The Neumann gap of a polyomino of 22 squares

· · A · B · C ·
· · D · E F G H
I · J · K L M ·
N O P Q R S · ·
T · U · V · · ·

With ∂ψ/∂n = 0 on the boundary of these 22 unit squares, the continuum −∇² has λ₁ = 0. Bound λ₂. Refine the bounds with high-order elements.

Bounds are rounded outwards (lower ones down, upper ones up). Widths come from the printed bounds.

Let m be the mean of ψ on a square. Over adjacent pairs, Σ(m − m′)² ≤ ∫|∇ψ|², and the variance within the squares is at most ∫|∇ψ|²/π². Adding the variances between and within them gives 1/λ₂ ≤ 1/a + 1/π², where a is the gap of the squares' graph Laplacian.

Dropping FL, GM and LS leaves a tree. Join every pair of squares by its path. By Cauchy–Schwarz, 22/a is at most the largest total length of the paths through one link.

link | smaller side | sizes | each side's summed distances to it | total length
QR | ADIJNOPQTU | 10, 12 | 25, 30 | 10×12 + 12×25 + 10×30 = 720
PQ | ADIJNOPTU | 9, 13 | 16, 42 | 9×13 + 13×16 + 9×42 = 703
KR | BCEFGHKLM | 9, 13 | 19, 37 | 9×13 + 13×19 + 9×37 = 697
EK | BCEFGH | 6, 16 | 10, 53 | 6×16 + 16×10 + 6×53 = 574
EF | CFGH | 4, 18 | 5, 70 | 4×18 + 18×5 + 4×70 = 442
OP | INOT | 4, 18 | 5, 62 | 4×18 + 18×5 + 4×62 = 410
FG | CGH | 3, 19 | 2, 88 | 3×19 + 19×2 + 3×88 = 359
NO | INT | 3, 19 | 2, 80 | 3×19 + 19×2 + 3×80 = 335
JP | ADJ | 3, 19 | 3, 65 | 3×19 + 19×3 + 3×65 = 309
DJ | AD | 2, 20 | 1, 84 | 2×20 + 20×1 + 2×84 = 228
KL | LM | 2, 20 | 1, 66 | 2×20 + 20×1 + 2×66 = 192
CG | C | 1, 21 | 0, 108 | 21 + 108 = 129
GH | H | 1, 21 | 0, 108 | 21 + 108 = 129
AD | A | 1, 21 | 0, 104 | 21 + 104 = 125
IN | I | 1, 21 | 0, 100 | 21 + 100 = 121
NT | T | 1, 21 | 0, 100 | 21 + 100 = 121
LM | M | 1, 21 | 0, 86 | 21 + 86 = 107
BE | B | 1, 21 | 0, 78 | 21 + 78 = 99
PU | U | 1, 21 | 0, 70 | 21 + 70 = 91
RS | S | 1, 21 | 0, 64 | 21 + 64 = 85
RV | V | 1, 21 | 0, 64 | 21 + 64 = 85

So a ≥ 11/360 and λ₂ ≥ 0.0304. The full Laplacian has the diagonal (1, 1, 1, 2, 3, 3, 4, 1, 1, 2, 3, 4, 2, 3, 2, 4, 2, 4, 2, 1, 1, 1). With 0.0587 taken off it, the pivots are 0.941, 0.941, 0.941, 0.879, 1.88, 2.41, 2.46, 0.535, 0.941, 0.804, 2.26, 2.67, 0.497, 1.88, 1.41, 1.99, 1.44, 2.41, −0.030, 0.356, 1.55, 0.0071. Only S's is negative, so a > 0.0587 and λ₂ ≥ 0.0583. From above, try a bilinear ψ with these corner values:

  ·   ·  20  20 −17 −17 −19 −19   ·
  ·   ·  19  19 −16 −16 −18 −19 −19
 24  24  17  17 −13 −14 −16 −18 −19
 24  22  16  10  −5 −11 −14 −17   ·
 24  22  15   9  −3  −8 −12   ·   ·
 24  24  12  13  −7  −5   ·   ·   ·

Summed from A to V, ∫|∇ψ|² = (6 + 6 + 4 + 24 + 40 + 48 + 28 + 4 + 16 + 186 + 280 + 76 + 52 + 24 + 256 + 222 + 1104 + 220 + 112 + 16 + 88 + 64)/6 = 1438/3, ∫ψ² = (13692 + 9804 + 12658 + 11676 + 7852 + 9240 + 11356 + 12658 + 19888 + 8184 + 4294 + 6844 + 9532 + 19056 + 12784 + 5736 + 822 + 1750 + 4612 + 19888 + 5434 + 1210)/36 = 104485/18 and ∫ψ = 7/4. Without its mean, ψ gives λ₂ ≤ 0.0826. On triangles of diameter h, Crouzeix–Raviart elements with Liu's correction, and conforming linear ones, give these lower and upper bounds:

h | edges | lower | upper | width/upper | time
1 | 152 | 0.0630 | 0.0840 | 25% | 8 ms
1/2 | 568 | 0.0685 | 0.0770 | 11% | 20 ms
1/4 | 2192 | 0.0708 | 0.0743 | 4.7% | 40 ms
1/8 | 8608 | 0.0718 | 0.0732 | 1.9% | 0.4 s (also bounding λ₃ to λ₆)

The finest mesh also proves λ₃ ≥ ρ = 0.212. For a normalized trial state u of energy Λ < ρ and a field σ with div σ = −Λu and σ·n = 0 on the walls, let η² = ∫|σ − ∇u|². Lehmann–Goerisch gives 1/λ₂ ≤ 1/Λ + ρη²/(Λ²(ρ − Λ)).

degree | triangles | η² | lower | upper Λ | width/upper | time
2 | 88 | 0.0028 | 0.0703 | 0.07445 | 5.6% | 20 ms
3 | 424, graded | 3.4×10⁻⁵ | 0.072489 | 0.072541 | 0.072% | 50 ms
4 | 760, graded | 9.8×10⁻⁷ | 0.0725154 | 0.07251697 | 0.0022% | 0.2 s